# Selected configuration interaction with a rigorous bound on everything left out: 6 electrons in 5 orbitals of 2-azetidinone with its C2–C3 bond stretched to 2.10 Å

2-azetidinone (C₃H₅NO, SMILES O=C1CCN1, with its heavy atoms numbered from the left), with its C2–C3 bond stretched from 1.53 to 2.10 Å. Bond lengths in Å: O–C2 1.18; C2–N 1.32. We keep 6 electrons in 5 delocalized RHF/6-31G orbitals, named by their main parts, and freeze the other 32. Filled in the mean field: 1 = π(O–C2) + π(C2–N), 2 = σ(C2–C3), 3 = π(O–C2) − π(C2–N). Empty: 4 = σ*(C2–C3), 5 = π*(O–C2–N). The exchange integrals (pq|pq) listed below are rounded up, to keep the repulsion positive.

H = Σ h_pq E_pq + ½ Σ (pq|rs) (E_pq E_rs − δ_qr E_ps), where E_pq = a†_p↑ a_q↑ + a†_p↓ a_q↓. It is defined by these rounded integrals, in millihartree, with h_pq = h_qp and (pq|rs) = (qp|rs) = (rs|pq). Any others are zero.
h11 = −2341, h22 = −2138, h33 = −2109, h44 = −1849, h55 = −2000, h13 = −5, h15 = 131, h24 = −300, h35 = 2
(11|11) = 446, (11|22) = 314, (11|33) = 420, (11|44) = 346, (11|55) = 467, (22|22) = 512, (22|33) = 269, (22|44) = 482, (22|55) = 369, (33|33) = 462, (33|44) = 295, (33|55) = 407, (44|44) = 496, (44|55) = 403, (55|55) = 532
(12|12) = 10, (13|13) = 169, (14|14) = 10, (15|15) = 109, (23|23) = 1, (24|24) = 150, (25|25) = 23, (34|34) = 3, (35|35) = 97, (45|45) = 23
(11|13) = 41, (11|15) = 1, (11|24) = 88, (11|35) = 27, (22|13) = −7, (22|15) = −72, (22|24) = 21, (22|35) = −10, (33|13) = −23, (33|15) = 59, (33|24) = 55, (33|35) = −14, (44|13) = 19, (44|15) = −60, (44|24) = 30, (44|35) = 9, (55|13) = 43, (55|15) = −52, (55|24) = 123, (55|35) = 24
(12|14) = 8, (12|25) = −14, (12|34) = 1, (12|45) = −13, (13|15) = 24, (13|24) = 15, (13|35) = 122, (14|25) = −12, (14|34) = 2, (14|45) = −11, (15|24) = −40, (15|35) = 27, (23|34) = 1, (23|45) = −1, (24|35) = 5, (25|34) = −1, (25|45) = 21

Proved bounds are rounded outwards, and the gaps between them come from the printed numbers. Means, estimates and other approximate numbers below are rounded one at a time, so a list of them can miss its exact total in the last digit, and one that shows as zero may just be small.

Let E be the lowest energy of 6 electrons with total spin 0. Diagonalizing H among a few configurations gives an upper bound, and second-order perturbation theory estimates what the others add. The aim is to turn that estimate into a lower bound, without using any matrix element between two of the others. Write n1 = E_11, T12 = E_12 + E_21 and so on.

## A cheap bound that depends only on the occupations

Let δn = n − (2, 2, 2, 0, 0), and let X_pq be δn_p for p = q and T_pq for p < q. Let W = ½ Σ (pq|rs) X_pq X_rs, summed over p ≤ q and r ≤ s. Then H − W is a one-electron operator, which is h plus the mean field's Hartree potential, less its Hartree energy and the self-interaction ½ Σ (pr|rq) E_pq:
H − W = −8496 − 353 δn1 − 296 δn2 − 173 δn3 + 56 δn4 + 94 δn5 − 6.5 T13 + 84 T15 − 12.5 T24 − 9 T35
Completing the square on each T in W leaves a screened repulsion between the δn alone. Rounded, with its diagonal lowered until an exact Cholesky factorization shows that W − W′ is a sum of squares, it is
W′ = 191.5 δn1² + 231 δn2² + 185 δn3² + 227.5 δn4² + 209 δn5² + 317 δn1 δn2 + 377 δn1 δn3 + 337 δn1 δn4 + 394 δn1 δn5 + 314 δn2 δn3 + 441 δn2 δn4 + 337 δn2 δn5 + 333 δn3 δn4 + 387 δn3 δn5 + 361 δn4 δn5
Squaring a_p ± a_q and its adjoint shows that ±T_pq is at most n_p + n_q, at most 4 − n_p − n_q, and so at most 2. Bound each T in H − W by the first of these if the mean field puts fewer than two electrons in p and q, by the second if it puts more, and otherwise by 2. Then H ≥ M, where
M = −8707 − 346.5 δn1 − 296 δn2 − 166.5 δn3 + 56 δn4 + 94 δn5 + W′

From here on, write the occupations in a row, and measure energies from that of the mean-field determinant 22200, which is −8104. M is −603 there, so it is a poor bound by itself. But it is positive for most occupations, and only nine of the 45 ways to occupy the orbitals with this spin have M ≤ 0:
22200: −603, 22110: −301, 22101: −335.5, 22011: −22.5, 22002: −54, 21210: −233.5, 21201: −110, 12210: −118.5, 12201: −156

## Completing the square on the coupling

Let P project on some chosen occupations, with all their spin couplings, and Q on the rest. Take an energy L below the M of all the rest, and let D = Q (M − L) Q and C = Q H P. Then
H − L = (D + C)† D⁻¹ (D + C) + Q (H − M) Q + [P (H − L) P − C† D⁻¹ C].
The first two terms are nonnegative, so E ≥ L whenever the small matrix in brackets is. That matrix is second-order perturbation theory, with M in its denominators in place of the true energies. In each round below, the matrix in brackets was checked to be positive in exact arithmetic, and the upper bound, which is the lowest eigenvalue of PHP rounded up, was checked too. We stop if the two bounds differ by less than 1 millihartree plus 12% of the upper bound's size. Start with P as the occupations just listed.

## Round 1

P has nine states. The upper bound is −10.2, and the highest L that works is −134.9. The lowest eigenvector x of the matrix in brackets has its main weights of about 0.97 on 22200.
For the main occupations outside P, the table shows the length v of the part of Hx that has them, the mean energy H̄ of that part, and how much it lowers the energy of x in perturbation theory and in the bound. The table has up to ten of them, those for which its last column is largest.

| occupations | v | H̄ | M | v²/(H̄ − L) | v²/(M − L) |
| --- | --- | --- | --- | --- | --- |
| 21111 | 5.1 | 654 | 39 | 0.0 | 0.1 |
| 21012 | 16.7 | 1493 | 325.5 | 0.2 | 0.6 |
| 20220 | 148.0 | 790 | 171 | 23.7 | 71.6 |
| 20202 | 21.3 | 1070 | 589 | 0.4 | 0.6 |
| 20121 | 17.0 | 1291 | 448.5 | 0.2 | 0.5 |
| 20022 | 14.5 | 1778 | 740 | 0.1 | 0.2 |
| 12102 | 77.4 | 1138 | 125.5 | 4.7 | 23.0 |
| 11211 | 70.5 | 1097 | 217.5 | 4.0 | 14.1 |
| 02220 | 10.9 | 1258 | 530 | 0.1 | 0.2 |
| 02202 | 100.1 | 1054 | 304 | 8.4 | 22.8 |

Summed over everything outside P, with unrounded values, the energy of x is lowered by about 42.0 in perturbation theory and by 134.1 in the bound.
In the table, the difference is largest for 20220, 12102, 11211 and 02202, so move those into P.

## Round 2

P has 14 states. The upper bound is −50.2, and the highest L that works is −56.5. The lowest eigenvector x of the matrix in brackets has its main weights of about 0.94 on 22200 and 0.03 on 20220.

Summed over everything outside P, with unrounded values, the energy of x is lowered by about 2.5 in perturbation theory and by 6.9 in the bound.
The two bounds are now close, so stop here.

## Result

So −8160.5 ≤ E ≤ −8154.2 is proved for this Hamiltonian. The window is 6.3 millihartree wide, against the 50.2 by which the upper bound lies below the mean-field determinant. Diagonalizing in floating point gives E ≈ −8156.4, which isn't part of the proof.

# The same method for 4 electrons in 6 orbitals of methylmagnesium chloride with its C–Mg bond stretched to 5.05 Å

Methylmagnesium chloride (CH₃ClMg, SMILES C[Mg]Cl), with its C–Mg bond stretched from 2.09 to 5.05 Å. Its heavy atoms lie in the xy plane. Bond lengths in Å: C–H6 1.08. We keep 4 electrons in 6 localized RHF/cc-pVDZ orbitals, and freeze the other 34. Filled in the mean field: 1 = σ(C–H6), 2 = σ(C–Mg). Empty: 3 = p(Mg), 4 = pz(Mg), 5 = σ*(C–Mg), 6 = σ*(C–H6). The exchange integrals (pq|pq) listed below are rounded up, to keep the repulsion positive.

H = Σ h_pq E_pq + ½ Σ (pq|rs) (E_pq E_rs − δ_qr E_ps), where E_pq = a†_p↑ a_q↑ + a†_p↓ a_q↓. It is defined by these rounded integrals, in millihartree, with h_pq = h_qp and (pq|rs) = (qp|rs) = (rs|pq). Any others are zero.
h11 = −1922, h22 = −1043, h33 = −448, h44 = −441, h55 = −1016, h66 = −1034, h12 = −25, h13 = −1, h15 = −1, h16 = −93, h23 = 27, h25 = −384, h26 = −43, h35 = −1, h36 = −4, h56 = −26
(11|11) = 698, (11|22) = 284, (11|33) = 97, (11|44) = 96, (11|55) = 293, (11|66) = 633, (22|22) = 270, (22|33) = 170, (22|44) = 168, (22|55) = 276, (22|66) = 279, (33|33) = 256, (33|44) = 225, (33|55) = 183, (33|66) = 96, (44|44) = 253, (44|55) = 182, (44|66) = 95, (55|55) = 293, (55|66) = 290, (66|66) = 627
(12|12) = 19, (15|15) = 20, (16|16) = 151, (23|23) = 23, (24|24) = 22, (25|25) = 140, (26|26) = 14, (34|34) = 15, (35|35) = 24, (36|36) = 1, (45|45) = 25, (46|46) = 1, (56|56) = 16
(11|12) = −5, (11|15) = −12, (11|16) = 5, (11|23) = −9, (11|25) = 168, (11|26) = 29, (11|35) = 7, (22|12) = 14, (22|15) = 11, (22|16) = 48, (22|23) = −8, (22|25) = 68, (22|26) = 2, (22|35) = 7, (22|56) = −1, (33|12) = 2, (33|15) = 4, (33|16) = 5, (33|23) = 9, (33|25) = −64, (33|26) = −4, (33|35) = −5, (33|36) = −1, (33|56) = 3, (44|12) = 2, (44|15) = 4, (44|16) = 4, (44|23) = 4, (44|25) = −66, (44|26) = −3, (44|35) = −1, (44|36) = −1, (44|56) = 3, (55|12) = 12, (55|15) = 8, (55|16) = 59, (55|23) = −7, (55|25) = 65, (55|35) = 7, (55|56) = −4, (66|12) = −7, (66|15) = −12, (66|16) = −8, (66|23) = −9, (66|25) = 165, (66|26) = 24, (66|35) = 7, (66|56) = −5
(12|15) = 18, (12|16) = 17, (12|23) = −1, (12|25) = 9, (12|26) = 8, (12|56) = 11, (15|16) = 9, (15|25) = 4, (15|26) = 10, (15|56) = 13, (16|23) = −2, (16|25) = 47, (16|26) = −11, (16|35) = 2, (16|56) = −9, (23|25) = −7, (23|35) = −23, (23|36) = −1, (24|34) = 2, (24|45) = −23, (24|46) = −1, (25|26) = 5, (25|35) = 4, (25|56) = −6, (26|56) = 13, (34|45) = −2, (35|36) = 1, (45|46) = 1

Let E be the lowest energy of 4 electrons with total spin 0.

## A cheap bound that depends only on the occupations

Let δn = n − (2, 2, 0, 0, 0, 0), and let X_pq be δn_p for p = q and T_pq for p < q. Let W = ½ Σ (pq|rs) X_pq X_rs, summed over p ≤ q and r ≤ s. Then H − W is a one-electron operator, which is h plus the mean field's Hartree potential, less its Hartree energy and the self-interaction ½ Σ (pr|rq) E_pq:
H − W = −4234 − 402 δn1 − 179 δn2 − 73.5 δn3 − 71 δn4 − 137 δn5 + 385 δn6 − 8 T12 − 0.5 T13 − T15 + 4 T16 − 10.5 T23 + 29 T25 + 1.5 T26 + 30.5 T35 − 3.5 T36 − 31.5 T56
Completing the square on each T in W leaves a screened repulsion between the δn alone. Rounded, with its diagonal lowered until an exact Cholesky factorization shows that W − W′ is a sum of squares, it is
W′ = 170.5 δn1² + 113 δn2² + 103 δn3² + 105 δn4² + 123 δn5² + 154 δn6² + 222 δn1 δn2 + 183 δn1 δn3 + 183 δn1 δn4 + 226 δn1 δn5 + 301 δn1 δn6 + 193 δn2 δn3 + 192 δn2 δn4 + 234 δn2 δn5 + 219 δn2 δn6 + 182 δn3 δn4 + 200 δn3 δn5 + 183 δn3 δn6 + 201 δn4 δn5 + 182 δn4 δn6 + 227 δn5 δn6
Squaring a_p ± a_q and its adjoint shows that ±T_pq is at most n_p + n_q, at most 4 − n_p − n_q, and so at most 2. Bound each T in H − W by the first of these if the mean field puts fewer than two electrons in p and q, by the second if it puts more, and otherwise by 2. Then H ≥ M, where
M = −4327 − 394 δn1 − 171 δn2 − 107.5 δn3 − 71 δn4 − 199 δn5 + 350 δn6 + W′

From here on, write the occupations in a row, and measure energies from that of the mean-field determinant 220000, which is −3864. M is −463 there, so it is a poor bound by itself. But it is positive for most occupations, and only 18 of the 90 ways to occupy the orbitals with this spin have M ≤ 0:
220000: −463, 211000: −376.5, 210100: −337, 210010: −489, 202000: −244, 201100: −227.5, 201010: −403.5, 200200: −159, 200110: −362, 200020: −511, 121000: −86, 120100: −47.5, 120010: −200.5, 111010: −109, 110110: −68.5, 110020: −218.5, 101020: −128, 100120: −85.5

## Completing the square on the coupling

In each round below, the matrix in brackets was checked to be positive in exact arithmetic, and the upper bound, which is the lowest eigenvalue of PHP rounded up, was checked too. Start with P as the occupations just listed.

## Round 1

P has 20 states. The upper bound is −98.2, and the highest L that works is −127.5. The lowest eigenvector x of the matrix in brackets has its main weights of about 0.66 on 220000 and 0.32 on 200020.

| occupations | v | H̄ | M | v²/(H̄ − L) | v²/(M − L) |
| --- | --- | --- | --- | --- | --- |
| 210001 | 5.4 | 598 | 106 | 0.0 | 0.1 |
| 200011 | 37.2 | 655 | 80 | 1.8 | 6.7 |
| 110011 | 33.4 | 851 | 282.5 | 1.1 | 2.7 |
| 110002 | 12.8 | 1420 | 883.5 | 0.1 | 0.2 |
| 100021 | 16.1 | 1083 | 264.5 | 0.2 | 0.7 |
| 020011 | 9.2 | 1260 | 608 | 0.1 | 0.1 |
| 020002 | 122.8 | 1695 | 1119 | 8.3 | 12.1 |
| 010021 | 12.1 | 1317 | 594 | 0.1 | 0.2 |
| 001012 | 15.9 | 1921 | 1192.5 | 0.1 | 0.2 |
| 000022 | 86.0 | 1812 | 1087 | 3.8 | 6.1 |

Summed over everything outside P, with unrounded values, the energy of x is lowered by about 15.8 in perturbation theory and by 29.4 in the bound.
In the table, the difference is largest for 200011, 110011, 020002 and 000022, so move those into P.

## Round 2

P has 25 states. The upper bound is −114.2, and the highest L that works is −116.4. The lowest eigenvector x of the matrix in brackets has its main weights of about 0.65 on 220000 and 0.31 on 200020.

Summed over everything outside P, with unrounded values, the energy of x is lowered by about 1.1 in perturbation theory and by 2.3 in the bound.
The two bounds are now close, so stop here.

## Result

So −3980.4 ≤ E ≤ −3978.2 is proved for this Hamiltonian. The window is 2.2 millihartree wide, against the 114.2 by which the upper bound lies below the mean-field determinant. Diagonalizing in floating point gives E ≈ −3979.3, which isn't part of the proof.